Bounds on the lowest ²B₃u and ⁴B₁g levels of He₄⁵⁺ (R × 2R rectangle, R = 1.25 bohr)

Three electrons move in the continuum around fixed nuclei: He(1), He(2), He(3) and He(4) go round a rectangle, whose side He(1)–He(2) is R and whose side He(2)–He(3) is 2R, where R = 1.25. In atomic units Ĥ = h₁ + h₂ + h₃ + 1/r₁₂ + 1/r₁₃ + 1/r₂₃, with h = −∇²/2 − 2/r_He(1) − 2/r_He(2) − 2/r_He(3) − 2/r_He(4). Energies omit the nuclear repulsion, 2·4/1.25 + 2·4/2.5 + 2·4/2.795 ≈ 12.462. The point group is D2h, with He(1) at (−1.25, −0.63, 0), He(2) at (−1.25, 0.63, 0), He(3) at (1.25, 0.63, 0) and He(4) at (1.25, −0.63, 0). In each of the sectors ²B₃u (transforming like x) and ⁴B₁g (transforming like xy), the levels are E₀ ≤ E₁ ≤ …, with each multiplet counted once. Enclose E₀.

Bounds are rounded outwards (lower ones and ρ down, upper ones up). Percentage gaps come from the printed numbers.

The simplest bound unites the centres. With the hydrogen-like g_A = −∇²/2 − 8/r_A, h = (1/4)g_He(1) + (1/4)g_He(2) + (1/4)g_He(3) + (1/4)g_He(4), so dropping the repulsion and filling each g's shells gives at least −72 for doublets (1s² 2s) and −48 for quartets (1s 2s 2p). The states of h below −1.82 are counted by the eigenvalues above 1 of its Birman–Schwinger kernel. Expanding that in 1540 Sturmians, with a bound on the rest, shows that eigenvalue number 21 is at most 0.948, so there are only 20: 5×ag + 4×b₃u + 3×b₂u + 2×b₁g + 3×b₁u + b₂g + b₃g + au. Gaussian orbitals |i⟩ approximate those, and b₂g + 2×ag + 2×b₃u + b₂u more allow for correlation. Bounds on their residuals prove h ≥ Σ eᵢ|i⟩⟨i| − 1.82(1 − P), where P projects on all 26. These are the main ones used below, with their radius about the centre of charge and their e:

orbital | √⟨r²⟩ | e
1ag | 1.41 | −5.615
1b₃u | 1.49 | −5.448
1b₂u | 1.58 | −4.364
1b₁g | 1.63 | −4.195
2ag | 1.5 | −3.490
1b₁u | 1.7 | −3.294
2b₂u | 2.0 | −2.519

Without repulsion a configuration has its bare energy, the sum of its e. Bazley's projection restores part of the repulsion: by Cauchy–Schwarz, 1/r₁₂ is at least the operator that is (Q r₁₂ Q)⁻¹ on a set Q of orbital pairs and 0 elsewhere. One use of it is to split Ĥ into pairs, as half the sum of hᵢ + hⱼ + 2/rᵢⱼ. Each term is then above −10.252 (³B₃u) as a triplet and −10.270 (¹Ag) as a singlet. That gives (3/4)(−10.252 − 10.270) ≥ −15.392 for doublets, which have on average 3/2 pairs of each kind, and (3/2)(−10.252) ≥ −15.378 for quartets, whose three pairs are all triplets. With the three projected repulsions kept together, a state with an electron outside P is only known to lie above the other two electrons' bound plus that electron's −1.82. That is a ceiling on the bounds, at −10.694 − 1.82 = −12.514 for doublets and −10.654 − 1.82 = −12.474 for quartets. With all pairs in Q, the sectors with the lowest bounds are:

sector | lowest configuration | bare | configurations | E₀ ≥
²B₃u | (1ag)² 1b₃u | −5.615 − 5.615 − 5.448 = −16.678 | 844 | −14.869
²Ag | 1ag (1b₃u)² | −5.615 − 5.448 − 5.448 = −16.511 | 849 | −14.703
²B₂u | (1ag)² 1b₂u | −5.615 − 5.615 − 4.364 = −15.594 | 762 | −13.959
²B₁g | 1ag 1b₃u 1b₂u | −5.615 − 5.448 − 4.364 = −15.427 | 756 | −13.866
²B₁u | (1ag)² 1b₁u | −5.615 − 5.615 − 3.294 = −14.524 | 701 | −12.953
⁴B₁g | 1ag 1b₃u 1b₂u | −5.615 − 5.448 − 4.364 = −15.427 | 353 | −13.946
⁴B₂u | 1ag 1b₃u 1b₁g | −5.615 − 5.448 − 4.195 = −15.258 | 331 | −13.775
⁴B₃u | 1ag 1b₃u 2ag | −5.615 − 5.448 − 3.490 = −14.553 | 347 | −13.027
⁴B₂g | 1ag 1b₃u 1b₁u | −5.615 − 5.448 − 3.294 = −14.357 | 323 | −12.929
⁴Ag | 1b₃u 1b₂u 1b₁g | −5.448 − 4.364 − 4.195 = −14.007 | 337 | −12.556

The next bare energies in ²B₃u are 1ag 1b₃u 2ag at −14.553, 1b₃u (1b₂u)² at −14.176 and 1ag 1b₂u 1b₁g at −14.174. The next bare energies in ⁴B₁g are 1ag 1b₃u 2b₂u at −13.582, 1b₃u 1b₂u 2ag at −13.302 and 1ag 1b₁g 2ag at −13.300. With Q limited to pairs of the lowest orbitals (42 s in all), the ceiling and the first two levels' bounds are:

orbitals | ²B₃u ceiling | E₀ ≥ | E₁ ≥ | ⁴B₁g ceiling | E₀ ≥ | E₁ ≥
2 | −12.535 | −14.994 | −14.178 | −12.493 | −15.038 | −13.304
3 | −12.532 | −14.984 | −14.164 | −12.493 | −14.083 | −13.302
4 | −12.532 | −14.959 | −14.163 | −12.492 | −14.013 | −13.192
6 | −12.523 | −14.933 | −13.362 | −12.481 | −13.996 | −13.181
9 | −12.518 | −14.909 | −13.086 | −12.477 | −13.980 | −13.177
13 | −12.518 | −14.900 | −12.958 | −12.477 | −13.972 | −12.788
20 | −12.517 | −14.893 | −12.937 | −12.476 | −13.964 | ceiling
23 | −12.514 | −14.876 | −12.907 | −12.474 | −13.954 | ceiling
26 | −12.514 | −14.869 | −12.901 | −12.474 | −13.946 | ceiling

For a normalized ψ of K symmetrized correlated Gaussians, λ = ⟨Ĥ⟩ is an upper bound and r = (Ĥ − λ)ψ is the residual. If λ < ρ ≤ E₁, then (Ĥ − E₀)(Ĥ − ρ) ≥ 0, which gives Temple's E₀ ≥ λ − ‖r‖²/(ρ − λ). Even with half its kinetic energy, h is certified to stay above −8.8. So with T the electrons' kinetic energy and any s > 0, Ĥ + c ≥ (T + s)/2 for c = 26.4 + s/2. Dividing the product by Ĥ + c discounts the residual's short wavelengths, and gives the weighted bound E₀ ≥ λ − μ(ρ + c)/(ρ − λ) for a certified μ ≥ 2⟨r|(T + s)⁻¹|r⟩. Both norms are rounded up far enough to cover the rounding of λ.

²B₃u has ρ = −12.901, s = 5 and c = 28.9:

K | λ | ‖r‖² | μ | Temple's bound | weighted bound | seconds
2 | −14.405 | 14.7 | 0.582 | −24.18 | −20.597 | 0.3
4 | −14.626 | 11.5 | 0.247 | −21.30 | −16.917 | 0.7
8 | −14.724 | 7.70 | 0.108 | −18.95 | −15.672 | 1.5
16 | −14.766 | 6.17 | 0.0399 | −18.08 | −15.109 | 4.2
32 | −14.781 | 3.55 | 0.0134 | −16.67 | −14.896 | 13
64 | −14.7863 | 1.94 | 0.00337 | −15.82 | −14.8149 | 48
128 | −14.78763 | 1.08 | 0.000893 | −15.361 | −14.79521 | 160

In the last row ρ − λ = 1.88663, so the weighted bound subtracts 0.000893·15.999/1.88663 ≤ 0.00758.

⁴B₁g has ρ = −12.474, s = 5 and c = 28.9:

K | λ | ‖r‖² | μ | Temple's bound | weighted bound | seconds
2 | −13.518 | 15.7 | 0.563 | −28.6 | −22.377 | 0.3
4 | −13.745 | 12.0 | 0.235 | −23.19 | −16.783 | 0.7
8 | −13.846 | 9.97 | 0.112 | −21.12 | −15.187 | 1.7
16 | −13.894 | 6.16 | 0.0368 | −18.24 | −14.320 | 5.1
32 | −13.908 | 3.63 | 0.0122 | −16.44 | −14.048 | 15
64 | −13.9135 | 1.95 | 0.00279 | −15.27 | −13.9454 | 45
128 | −13.91464 | 1.03 | 0.000605 | −14.630 | −13.92154 | 160

In the last row ρ − λ = 1.44064, so the weighted bound subtracts 0.000605·16.426/1.44064 ≤ 0.00690.

Here are the lower bounds together. In brackets is each one's gap to the best upper bound, relative to the ionization energy (the ion's ground energy, from a separate trial function, less this level's upper bound: −10.687 + 14.787 = 4.100 for ²B₃u) and the mean electron repulsion (1.477 for ⁴B₁g).

method | ²B₃u | ⁴B₁g
united centres | −72 (1395%) | −48 (2308%)
bare | −16.678 (46%) | −15.427 (102%)
pairs | −15.392 (15%) | −15.378 (99%)
Bazley, 26 orbitals | −14.869 (2.0%) | −13.946 (2.1%)
Temple | −15.361 (14%) | −14.630 (48%)
weighted | −14.79521 (0.18%) | −13.92154 (0.47%)
E₀ ∈ | [−14.79521, −14.78763] | [−13.92154, −13.91464]

⁴B₁g − ²B₃u is in [0.86609, 0.88057], and the first row whose bound on ⁴B₁g proves that order is "Bazley, 26 orbitals". Adding at least 12.462 for the centres puts ²B₃u above −2.334, at least 3.666 above separated ground-state He⁺ + He⁺ + He⁺ + He²⁺ (−2 − 2 − 2 = −6). Adding at least 12.462 for the centres puts ⁴B₁g above −1.460, at least 4.540 above separated ground-state He⁺ + He⁺ + He⁺ + He²⁺. The lowest doublet is ²B₃u, as the same methods give ²Ag ≥ −14.703, ²B₂u ≥ −13.959, ²B₁g ≥ −13.866 and at least −12.953 in every other sector. The lowest quartet is ⁴B₁g, as the same methods give ⁴B₂u ≥ −13.775, ⁴B₃u ≥ −13.027, ⁴B₂g ≥ −12.929 and at least −12.556 in every other sector. The last trial functions have these means, which are not bounds (Σ runs over the electrons or their pairs, and equivalent centres are averaged):

state | kinetic energy | r₁₂ | Σ1/rᵢⱼ | Σ1/r_He(1)
²B₃u | 5.643 | 2.18 | 1.787 | 2.777
⁴B₁g | 6.714 | 2.33 | 1.477 | 2.763